Gap between bands −2 and −1 in the continuum model of graphene twisted by 1°

Write wave vectors in the basis of two unit moiré reciprocal vectors, the second 60° anticlockwise of the first, so that G has integer entries and K = (1/3, 1/3). In one valley and in meV, layer 1 has 300 σ·p with p = k + G + K, and layer 2 has 300 σ·p with p = k + G − K. Tunnelling from 2 to 1 is T = Σ (40 + 110 σ·n) exp(iq·r), over q = (−1/3, −1/3), (2/3, −1/3), (−1/3, 2/3), where n is q's direction turned anticlockwise by 90°. Number the bands in order as …, −1, 1, …, continuing from the bare cones. Bound Δ = min E₋₁(k) − max E₋₂(k).

Bounds, including those on ‖W‖ and |k| below, are rounded outwards (lower ones down, upper ones up). Percentages and bounds on Δ come from the printed numbers.

T is 40 times one sum of three phases on its diagonal, and 110 times two others off it, and the three sums' squared sizes add up to 9. So W, which is all of H but the kinetic term, has ‖W‖ ≤ 3√(40² + 110²) ≤ 352.

H has no lowest level, so a truncated matrix A gives no bound by itself. In the window |E| < 140, and for |k| ≤ 0.578, an omitted wave keeps a margin d = 300(|G ± K| − 0.578) − 352 − 140. If every d is positive, the omitted block of H − E has an inverse between ±1/d, even while W is being switched on. So by the Schur complement, with N states kept, bands −2 and −1 lie between levels N/2 − 1 and N/2 of A − R and the same levels of A + R, where R = Σ W|p⟩⟨p|W/d over the omitted states. A bound counts only if it falls inside the window. Where a coarse search puts the edges:

states | least d | E₋₂ at (1/12, −1/12), in A | certified | E₋₁ at Γ, in A | certified
24 | 300(√(7/3) − 0.578) − 492 ≈ −207 | −69.32 | no bound | −11.13 | no bound
48 | 300(√(13/3) − 0.578) − 492 ≈ −41 | −68.24 | no bound | −11.05 | no bound
108 | 300(√(25/3) − 0.578) − 492 ≈ 201 | −68.294 | [−68.300, −68.288] | −10.885 | [−10.891, −10.878]

In A, E₋₂ is too low with 24 states and too high with 48 states, and E₋₁ is too low with 24 or 48 states. Threefold rotations leave 1/3 of the zone, a polygon with corners Γ = (0, 0), M′ = (1/2, −1/2), M = (0, 1/2), K′ = (2/3, −1/3) and K = (1/3, 1/3).

k | bare cones | E₋₂ | E₋₁
Γ | −173, −173 | [−70.7, −70.6] | [−10.9, −10.8]
M′ | −87, −87 | [−112.5, −112.3] | [−3.8, −3.7]
K | −173, 0 | [−117.5, −117.1] | [−0.2, 0.1]
K′ | −173, 0 | [−117.5, −117.1] | [−0.2, 0.1]

A is affine in k. On a triangle, the top Ritz value of A + R in the centre's states up to band −2 is convex, and so greatest at a corner. Six triangles give E₋₂ ≤ −42.9:

corners | top Ritz value there
Γ, M, (1/6, 1/6) | −42.9, −106.3, −82.7
Γ, (1/3, −1/6), K | −43.9, −71.9, −101.3
Γ, M′, (1/3, −1/6) | −42.9, −106.3, −82.7
(1/6, 1/6), M, K | −82.0, −107.4, −112.7
(1/3, −1/6), M′, K′ | −82.0, −107.4, −112.7
(1/3, −1/6), K′, K | −78.8, −105.9, −92.5

For E₋₁, add to A − R a large multiple of the projector on the centre's states up to band −2. By its rank, the least eigenvalue is still at most the level that bounds E₋₁. That is concave, and so least at a corner. Six triangles give E₋₁ ≥ −33.5:

corners | least eigenvalue there
Γ, M, (1/6, 1/6) | −28.1, −17.5, −8.9
Γ, (1/3, −1/6), K | −33.5, −13.8, −27.4
Γ, M′, (1/3, −1/6) | −28.1, −17.5, −8.9
(1/6, 1/6), M, K | −10.3, −11.1, −5.8
(1/3, −1/6), M′, K′ | −10.3, −11.1, −5.8
(1/3, −1/6), K′, K | −13.0, −14.1, −25.9

Conversely, E₋₂ ≥ −68.269 at (0, 5/64), found by the bisection below, and E₋₁ ≤ −10.878 at Γ, so Δ ≤ 57.391. The slack is the distance to that, as a share of its size. Now bisect the worst cell repeatedly, each half keeping its parent's bound if that is better.

triangles | max E₋₂ ≤ | min E₋₁ ≥ | Δ ≥ | slack | time
6 + 6 | −42.9 | −33.5 | 9.4 | 84% | 0.3 s
24 + 24 | −67.1 | −12.8 | 54.3 | 5.4% | 1.3 s
100 + 100 | −68.204 | −10.893 | 57.311 | 0.14% | 5.8 s

So 57.311 ≤ Δ ≤ 57.391 meV. Discarding the cells whose bounds rule them out puts the maximum within 0.18 of (0, 5/64) and the minimum within 0.037 of Γ, up to symmetry.